Two-sided bounds on the π ionization energies of 2-chlorofuran

2-Chlorofuran, C₄H₃ClO, is the planar ring O–C(Cl)–CH–CH–CH, numbered 1 to 5 in that order, with Cl6 on C2. The ring atoms lie on a circle in the yz plane, with z pointing from its centre to O1 and numbers increasing from +z towards +y, and outside bonds are radial. It has O1–C2 = 1.34, C2–C3 = 1.38, C3–C4 = 1.43, C4–C5 = 1.37, C5–O1 = 1.35, C2–Cl6 = 1.71 and C–H = 1.09 Å. Ĥ is the Coulomb Hamiltonian of 8 π electrons (44 more are frozen) in 6 orbitals: π₁² π₂² π₃² π₄² of Hartree–Fock (RHF) in cc-pVDZ, and the 2 virtual π combinations closest to the STO-3G space. Its rounded integrals define a finite-basis problem, not the continuum one. Energies are in eV, with totals counted from E(RHF) = −687.550 Eh. The Fock levels are π₁ −18.06 (58% on O1), π₂ −13.74 (82% on Cl6), π₃ −10.97 (38% on C4), π₄ −8.60 (32% on C5), π₅ 6.39 (33% on C2) and π₆ 9.21 (38% on C4). Percentages are uncertified weights of orbitals on atoms and, below, of vectors in excitations i → a of the RHF determinant (only the largest are listed).

ψ is the lowest of 105 ¹A′ states (in Cs). Bound the vertical ionization energies I₁ ≤ I₂ ≤ …, counted within each symmetry, to ²A″ states of C₄H₃ClO⁺ in the same orbitals, with trial spaces of up to n + 1 holes and n particles (1h, 2h1p, …) and sharp floors under higher levels. Bounds are rounded outwards. Widths are taken from the printed bounds; other table entries, intermediate steps and diagnostics use unrounded values.

As exceptions, the intervals for I + ε and comparisons between bounds come from the printed numbers. In the tables, the Ritz value θ₁ is an upper bound, and so is rounded up.

A converged Temple bound fixes ψ's energy at −1.3551. Counted from there, Ritz values θ_j are upper bounds on I_j. Let W be the Gram matrix of their residuals, with W₁₁ = σ₁². Let β_m be level m + 1, rounded down after an untimed diagonalization and proved by a Cholesky factorization, so that I_(m+1) ≥ β_m. If θ_m < β_m, the eigenvalues of the m×m matrix θ_j δ_jk − W_jk/√((β_m − θ_j)(β_m − θ_k)) are lower bounds on I₁ to I_m (Lehmann; Temple for m = 1).

²A″ has 210 states, beginning with 94% π₄ hole, 90% π₃ hole, 87% π₂ hole and 62% π₄² → π₅, and β₁ = 10.66, β₂ = 13.25 and β₃ = 14.75. The bare π₄ hole has θ = 8.605 + 1.355, and 27% of its variance is from 2h1p terms; its largest part is 15% π₃² π₄ → π₆². At 3h2p, θ₁ = 8.834, θ₂ = 10.708, W₁₁ = 1.151, W₂₂ = 1.620 and |W₁₂| = 0.1416. Temple gives I₁ ≥ 8.834 − 1.151/(10.66 − 8.834) ≈ 8.20. For m = 2 the diagonal is 8.834 − 1.151/4.416 = 8.57 and 10.708 − 1.620/2.542 = 10.07, and the coupling 0.1416/√(4.416×2.542) = 0.0423, so I₁ ≥ 8.57 and I₂ ≥ 10.07.
space | size | ms | θ₁ | σ₁ | I₁ ≥ (m = 1) | I₁ ≥ (m = 2) | I₁ ≥ (m = 3) | I₂ without β₁ | I₃ without β₂
1h | 4 | 0.5 | 9.96 | 4.88 | −24.05 | −20.78 | – | [2.73, 12.33] | ≤ 15.10
2h1p | 36 | 0.5 | 9.51 | 4.18 | −5.61 | −0.39 | −78.29 | [5.18, 11.56] | [6.27, 14.48]
3h2p | 120 | 0.9 | 8.84 | 1.07 | 8.20 | 8.57 | 8.63 | [10.28, 10.71] | [11.56, 13.33]
4h3p | 190 | 2 | 8.810 | 0.530 | 8.657 | 8.746 | 8.759 | [10.55, 10.68] | [12.46, 13.29]
At 3h2p, m = 3 is 3.0 times as tight as Temple.

The best bounds, including those from β, compare with Koopmans' theorem (ε is the Fock level, as rounded) as follows, for the distinct tabulated levels enclosed to within 2 eV:
state | largest part | I | width/I | Koopmans' −ε | I + ε
1 ²A″ | 94% π₄ hole | [8.759, 8.810] | 0.58% | 8.60 | [0.159, 0.210]
2 ²A″ | 90% π₃ hole | [10.66, 10.68] | 0.19% | 10.97 | [−0.31, −0.29]
3 ²A″ | 87% π₂ hole | [13.25, 13.29] | 0.30% | 13.74 | [−0.49, −0.45]